Six strictly correlated electrons in an exponential cloud

In continuous three-dimensional space, six electrons have a density ρ ∝ exp(−2r). Pairs at distance d repel with w = 1/d. V is the least mean repulsion of any plan, a joint distribution of the 6 positions with density ρ.

Bounds on V are rounded outwards (lower ones down, upper ones up), and percentages come from the printed numbers unless stated otherwise. Each ⟨1/r⟩_k is rounded up.

A simple plan puts electron k in the k-th concentric shell of unit charge, in a random direction. By Newton's theorem it sees the inner ones as central charges, so V ≤ Σ(k − 1)⟨1/r⟩_k ≤ 1·1.18 + 2·0.857 + 3·0.662 + 4·0.511 + 5·0.349 ≤ 8.67.

Upper bounds. The mean number N(r) within r is 1, 2, … at r = 0.700, 1.02, 1.34, 1.72, 2.28. Cut ρ into 2400 thin shells of equal weight, deal them into 400 equally likely configurations, optimize each one's angles and rotate it at random. Placing electrons at N(r) = t, 1 + t, 2 + t, … for 0 < t < 1 gives V ≤ 7.0980, the zigzag t, 2 − t, 2 + t, 4 − t, 4 + t, … gives 7.0336, and annealing the deal gives 7.0270 (7 s).

Lower bounds. Suppose w ≥ g = u(r) + u(r′) + Σ_{l≤L} K_l(r, r′) P_l(cos θ) at all radii and mutual angles θ, where each kernel K_l is positive semidefinite. Summed over all pairs and self-pairs, its term is a sum of squared multipole moments, which average at least those of ρ (zero for l > 0). So V ≥ 5∫ρu + ½∬ρρK₀ − ½Σ∫ρK_l(r, r). A semidefinite program finds g in 18 radial splines, and interval arithmetic checks it everywhere, lowering it slightly where needed. Gaps to the best plan are relative to its repulsion:
L | unknowns | V ≥ | gap | time | g at r = r′ = 1.3
0 | 171 | 5.7409 | 18% | 5 s | 0.385
1 | 342 | 6.9490 | 1.1% | 7 s | 0.537 + 0.201 cos θ
2 | 513 | 7.0106 | 0.23% | 7 s | 0.572 + 0.249 cos θ + 0.059 P₂
3 | 684 | no gain | 0.23% | 7 s | 0.572 + 0.249 cos θ + 0.059 P₂
4 | 855 | 7.0108 | 0.23% | 9 s | 0.572 + 0.249 cos θ + 0.060 P₂
Terms of g under 0.0005 in size are left out.

So 7.0108 ≤ V ≤ 7.0270. What follows is uncertified. In the best plan, multipole fluctuations account for 7% of the unrounded gap (l = 1), 18% (l = 2) and 2% (l = 4). The rest is any other l, w − g on the plan's pairs, and discretization.

The bound's derivative approximates the Kantorovich potential v = δV/δρ; a trap −v would balance the repulsion. The last three columns are averages over the best plan, for an electron at r and for the count within r:
r | N(r) | ρ | v − v(3.4) | r² × outward force | distance to nearest neighbour | count's variance
0.35 | 0.20 | 0.95 | 2.38 | 0.10 | 1.3 | 0.16
0.55 | 0.60 | 0.64 | 2.20 | 0.31 | 1.3 | 0.24
0.75 | 1.15 | 0.43 | 1.99 | 0.65 | 1.3 | 0.13
0.92 | 1.68 | 0.30 | 1.79 | 0.99 | 1.3 | 0.28
1.1 | 2.26 | 0.21 | 1.59 | 1.37 | 1.4 | 0.56
1.2 | 2.58 | 0.17 | 1.48 | 1.59 | 1.4 | 0.44
1.4 | 3.18 | 0.12 | 1.26 | 1.99 | 1.5 | 0.31
1.6 | 3.72 | 0.078 | 1.07 | 2.36 | 1.7 | 0.32
1.9 | 4.39 | 0.043 | 0.814 | 2.83 | 1.9 | 0.24
2.2 | 4.89 | 0.023 | 0.596 | 3.23 | 2.1 | 0.11
2.7 | 5.43 | 0.0086 | 0.303 | 3.73 | 2.5 | 0.25
3.4 | 5.79 | 0.0021 | 0 | 4.17 | 3.1 | 0.16

How closely the rounded series for g follow w at r = r′ = 1.3:
θ | w | L = 1 | L = 2 | L = 4
15° | 2.947 | 0.731 | 0.866 | 0.866
30° | 1.486 | 0.711 | 0.825 | 0.825
45° | 1.005 | 0.679 | 0.763 | 0.763
60° | 0.769 | 0.638 | 0.689 | 0.689
75° | 0.632 | 0.589 | 0.613 | 0.612
90° | 0.544 | 0.537 | 0.543 | 0.542
105° | 0.485 | 0.485 | 0.484 | 0.484
120° | 0.444 | 0.437 | 0.440 | 0.440
150° | 0.398 | 0.363 | 0.393 | 0.394
180° | 0.385 | 0.336 | 0.382 | 0.383

Each program's dual is a relaxed pair distribution. In any plan 6 + 2⟨Σ_{i<j} P_l(cos θ)⟩ is a mean square, but these distributions need to keep it nonnegative only for l ≤ L:
l | L = 1 | L = 2 | L = 4 | plan
1 | 0.4 | 0.5 | 0.4 | 0.6
2 | −4 | 1.0 | 1.0 | 0.7
3 | 13 | 7 | 6 | 4
4 | 10 | 14 | 13 | 13
5 | 2.1 | 2.3 | 0.2 | 2.7
6 | 6 | 9 | 8 | 6

Some of the plan's configurations, as radii and angles from the outermost, with their repulsion before rounding:
2.5 at 0°, 1.9 at 94°, 1.3 at 87°, 1.3 at 86°, 1.2 at 179°, 0.27 at 42°: repulsion 7.14
2.3 at 0°, 2.3 at 95°, 1.4 at 86°, 1.3 at 167°, 0.93 at 91°, 0.41 at 62°: repulsion 7.15
2.7 at 0°, 2.1 at 97°, 1.5 at 88°, 1.1 at 173°, 0.83 at 82°, 0.51 at 60°: repulsion 7.07
3.1 at 0°, 1.8 at 94°, 1.7 at 93°, 1.0 at 176°, 0.78 at 75°, 0.59 at 60°: repulsion 6.99
3.0 at 0°, 1.8 at 94°, 1.8 at 94°, 1.1 at 180°, 0.68 at 69°, 0.67 at 68°: repulsion 7.00